Weighted cluster bounds for the t–J model on the anisotropic triangular lattice at n = 7/8

Spin-½ electrons move on an infinite two-dimensional lattice, and the operators c are projected so that no site is doubly occupied. The bond vectors, in the lattice basis, are of two types:
  α (sides): (1,0), (0,1), with t = 1, J = 1.5
  β (one diagonal): (1,1), with t = 0.8, J = 0.96
Each site has six bonds.

  H = Σ_bonds [−t T_ij + J(S_i·S_j − (1/4) n_i n_j)],

with T_ij = Σ_σ (c†_iσ c_jσ + h.c.), n_i = n_i↑ + n_i↓ and S_i the spin at i. There are n = 7/8 electrons per site, and e is the ground-state energy per site. How well do clusters of 2 to 10 sites bound e from below?

Bounds are rounded outwards (lower ones down, upper ones up), and levels are rounded down unless marked “about”; a tiny safety margin can shift even round values. Unless stated otherwise, gaps and percentages come from the printed numbers.

Single bonds. Sharing each site's terms equally among its bonds writes H − μ Σ n_i, with μ = −1, as a sum of two-site operators h.
  α, 2 per cell: h = −T_12 + 1.5 S_1·S_2 − 0.375 n_1 n_2 + (1/6)(n_1 + n_2). With N = 0 to 2 electrons the lowest levels are 0, −5/6 and −7/6.
  β, 1 per cell: h = −0.8 T_12 + 0.96 S_1·S_2 − 0.24 n_1 n_2 + (1/6)(n_1 + n_2). The levels are 0, −19/30 and −47/75.
A cell has ⟨Σ n_i⟩ = 0.875, so e ≥ 2 × (−1.1667) − 0.6334 − 1 × 0.875 = −3.8418.

Upper bounds come from trial states. Uncorrelated sites, filled at random, have energy about −0.7580. A Fermi sea with one fixed spin direction on each site (hardly any net spin) gives e ≤ −1.3990. Separate strips holding 5/6 of the bonds, in matrix-product states of bond dimension 120, give e ≤ −1.7354. A gap is the distance from a lower bound to −1.7354, relative to the energy −0.7580 + 1.7354 = 0.9774 gained over the uncorrelated sites.

Anderson's clusters. Averaging a ground state over the lattice's symmetries keeps its energy and gives equivalent terms equal means. So if a cluster operator h has the same total coefficient, for each type of term, as one cell of H − μ Σ n_i, then e − 0.875μ = ⟨h⟩, which is at least the lowest level λ of h over all sectors of particle number and Sᶻ. Each bound has its own best μ, and a cluster's means refer to a mixture of the lowest states of h with the right density. The table gives the lower bound on e when each total is shared equally, and when the shares are optimized. Sites are named by position, so 10 is the site at (1,0).
row | sites | shape | bonds | largest sector | equal weights | optimized | gap | seconds
(a) | 00 01 11 | triangle | 2α 1β | 6 | −2.6044 | −2.6013 | 89% | <0.1
(b) | 00 01 10 11 | two triangles | 4α 1β | 12 | −2.3975 | −2.3731 | 65% | <0.1
(c) | 00 01 02 11 12 | three triangles | 5α 2β | 30 | −2.3406 | −2.1912 | 47% | 0.1
(d) | 00 01 02 10 11 12 | four triangles | 7α 2β | 90 | −2.2561 | −2.1581 | 43% | 0.2
(e) | 00 01 10 11 12 21 | four triangles | 6α 3β | 90 | −2.2233 | −2.0758 | 35% | 0.2
(f) | 00 01 10 11 12 21 22 | six triangles | 8α 4β | 210 | −2.2231 | −2.0337 | 31% | 0.3
(g) | 00 01 02 10 11 12 21 22 | seven triangles | 10α 4β | 560 | −2.1629 | −2.0103 | 28% | 2
(h) | 00 01 02 10 11 12 20 21 22 | eight triangles | 12α 4β | 1680 | −2.1099 | −1.9988 | 27% | 2
(i) | 00 01 02 10 11 12 21 22 23 | eight triangles | 11α 5β | 1680 | −2.1536 | −2.0012 | 27% | 11
(j) | 00 01 02 10 11 12 13 21 22 23 | ten triangles | 13α 6β | 4200 | −2.1165 | −1.9791 | 25% | 11
With equal weights (j) loses to some smaller cluster. Optimized, (e) with 6 sites beats every equal-weight row.

Number the sites as listed, from 1. Row (a) has bonds α 12 23, β 13. Its optimized weights, at μ = 2.81, round to
  h = −2(T_12 + T_23)/2 − 0.8 T_13 + 3(S_1·S_2 + S_2·S_3)/2 + 0.96 S_1·S_3 − 0.75(n_1 n_2 + n_2 n_3)/2 − 0.24 n_1 n_3 − 2.1(n_1 + n_3)/2 − 0.71 n_2.
With 0, 1, 2, … electrons the lowest levels are about 0.00, −2.80, −5.060, −5.060. The proved minimum gives e ≥ −5.0601 + 2.81 × 0.875 ≥ −2.6014. Keeping more decimals of the minimum gives −2.6013.

Row (d) has bonds α 12 14 23 25 36 45 56, β 15 26. Its optimized weights, at μ = 0.79, round to
  h = −0.82(T_12 + T_56)/2 − 0.28(T_14 + T_36)/2 − 0.54(T_23 + T_45)/2 − 0.36 T_25 − 0.8(T_15 + T_26)/2 + 1.04(S_1·S_2 + S_5·S_6)/2 + 0.3(S_1·S_4 + S_3·S_6)/2 + 0.77(S_2·S_3 + S_4·S_5)/2 + 0.89 S_2·S_5 + 0.96(S_1·S_5 + S_2·S_6)/2 − 0.5(n_1 n_2 + n_5 n_6)/2 + 0.22(n_1 n_4 + n_3 n_6)/2 − 0.37(n_2 n_3 + n_4 n_5)/2 − 0.1 n_2 n_5 − 0.24(n_1 n_5 + n_2 n_6)/2 − 0.59(n_1 + n_6)/2 − 0.02(n_2 + n_5)/2 − 0.18(n_3 + n_4)/2.
The levels are about 0.00, −1.22, −2.29, −2.61, −2.850, −2.848, −2.850. The proved minimum gives e ≥ −2.8502 + 0.79 × 0.875 ≥ −2.1590. A separate certificate, not shown, has less rounded coefficients, and its own minimum over all particle numbers gives −2.1581.

Row (e) has bonds α 12 13 24 34 45 46, β 14 25 36. Its optimized weights, at μ = 0.87, round to
  h = −0.64(T_12 + T_13)/2 − 0.43(T_24 + T_34)/2 − 0.93(T_45 + T_46)/2 − 0.53 T_14 − 0.27(T_25 + T_36)/2 + 0.41(S_1·S_2 + S_1·S_3)/2 + 1.31(S_2·S_4 + S_3·S_4)/2 + 1.28(S_4·S_5 + S_4·S_6)/2 + 0.67 S_1·S_4 + 0.29(S_2·S_5 + S_3·S_6)/2 − 0.26(n_1 n_2 + n_1 n_3)/2 − 0.26(n_2 n_4 + n_3 n_4)/2 − 0.23(n_4 n_5 + n_4 n_6)/2 − 0.21 n_1 n_4 − 0.03(n_2 n_5 + n_3 n_6)/2 − 0.26 n_1 − 0.24(n_2 + n_3)/2 − 0.15 n_4 − 0.22(n_5 + n_6)/2.
The levels are about 0.00, −1.25, −2.27, −2.58, −2.77, −2.840, −2.837. The proved minimum gives e ≥ −2.8397 + 0.87 × 0.875 ≥ −2.0785. A separate certificate with less rounded coefficients gives −2.0758.

Row (h) has bonds α 12 14 23 25 36 45 47 56 58 69 78 89, β 15 26 48 59. In its certificate, at μ = 0.42, h is the sum over rows of the coefficient times the average of the operators.
operators | equal share | mean at equal shares (uncertified) | optimized coefficient, rounded
T_ij on α bonds, total −2:
  T_12, T_14, T_69, T_89 | 1/3 | 0.23 | −0.25
  T_23, T_36, T_47, T_78 | 1/3 | 0.15 | −0.55
  T_25, T_45, T_56, T_58 | 1/3 | 0.17 | −1.2
T_ij on β bonds, total −0.8:
  T_15, T_59 | 1/2 | 0.35 | −0.5
  T_26, T_48 | 1/2 | 0.13 | −0.3
S_i·S_j on α bonds, total 3:
  S_1·S_2, S_1·S_4, S_6·S_9, S_8·S_9 | 1/3 | −0.27 | 0.47
  S_2·S_3, S_3·S_6, S_4·S_7, S_7·S_8 | 1/3 | −0.35 | 0
  S_2·S_5, S_4·S_5, S_5·S_6, S_5·S_8 | 1/3 | −0.19 | 2.53
n_i n_j on α bonds, total −0.75:
  n_1 n_2, n_1 n_4, n_6 n_9, n_8 n_9 | 1/3 | 0.72 | −0.34
  n_2 n_3, n_3 n_6, n_4 n_7, n_7 n_8 | 1/3 | 0.82 | −0.05
  n_2 n_5, n_4 n_5, n_5 n_6, n_5 n_8 | 1/3 | 0.70 | −0.36
S_i·S_j on β bonds, total 0.96:
  S_1·S_5, S_5·S_9 | 1/2 | −0.06 | 0.77
  S_2·S_6, S_4·S_8 | 1/2 | 0.02 | 0.19
n_i n_j on β bonds, total −0.24:
  n_1 n_5, n_5 n_9 | 1/2 | 0.63 | −0.32
  n_2 n_6, n_4 n_8 | 1/2 | 0.79 | 0.08
n_i, total −0.42:
  n_1, n_9 | 2/9 | 0.82 | 0.24
  n_2, n_4, n_6, n_8 | 4/9 | 0.89 | −0.62
  n_3, n_7 | 2/9 | 0.93 | −0.17
  n_5 | 1/9 | 0.81 | 0.13
The levels are about 0.00, −0.84, −1.59, −1.96, −2.14, −2.24, −2.342, −2.368, −2.366, −2.361. The proved minimum gives e ≥ −2.3676 + 0.42 × 0.875 = −2.0001. A separate certificate with less rounded coefficients gives −1.9988. Equal weights let ⟨T_15⟩ exceed ⟨T_26⟩ by 0.22, and the optimum brings both to about 0.20.

Reweighting (h) gains 0.1111, or 30% of its gap at equal weights. By the unrounded bounds of separate runs, reweighting only S_i·S_j gives 71% of that gain, only T_ij gives 18%, only n_i gives 9% and only n_i n_j gives 9%. Reweighting all but S_i·S_j gives 36%, all but T_ij gives 87%, all but n_i gives over 99% and all but n_i n_j gives over 99%.

The gap 0.2634 of (h) splits among the terms of H by the difference of their uncertified means:
term | coefficient per site | mean in the bound | in the best trial state | part of the gap
T_ij on α bonds | −2 | 0.1766 | 0.1333 | 0.0866
T_ij on β bonds | −0.8 | 0.1956 | 0.1224 | 0.0586
S_i·S_j on α bonds | 3 | −0.2398 | −0.2130 | 0.0804
n_i n_j on α bonds | −0.75 | 0.7543 | 0.7625 | −0.0062
S_i·S_j on β bonds | 0.96 | −0.0246 | 0.0228 | 0.0455
n_i n_j on β bonds | −0.24 | 0.7515 | 0.7577 | −0.0015

Result: −1.9791 ≤ e ≤ −1.7354, a gap of 25%. The lower bound comes from row (j), by a separate certificate that is not shown. The best mean-field energy found, −1.3990, is too high by 0.3364 to 0.5801.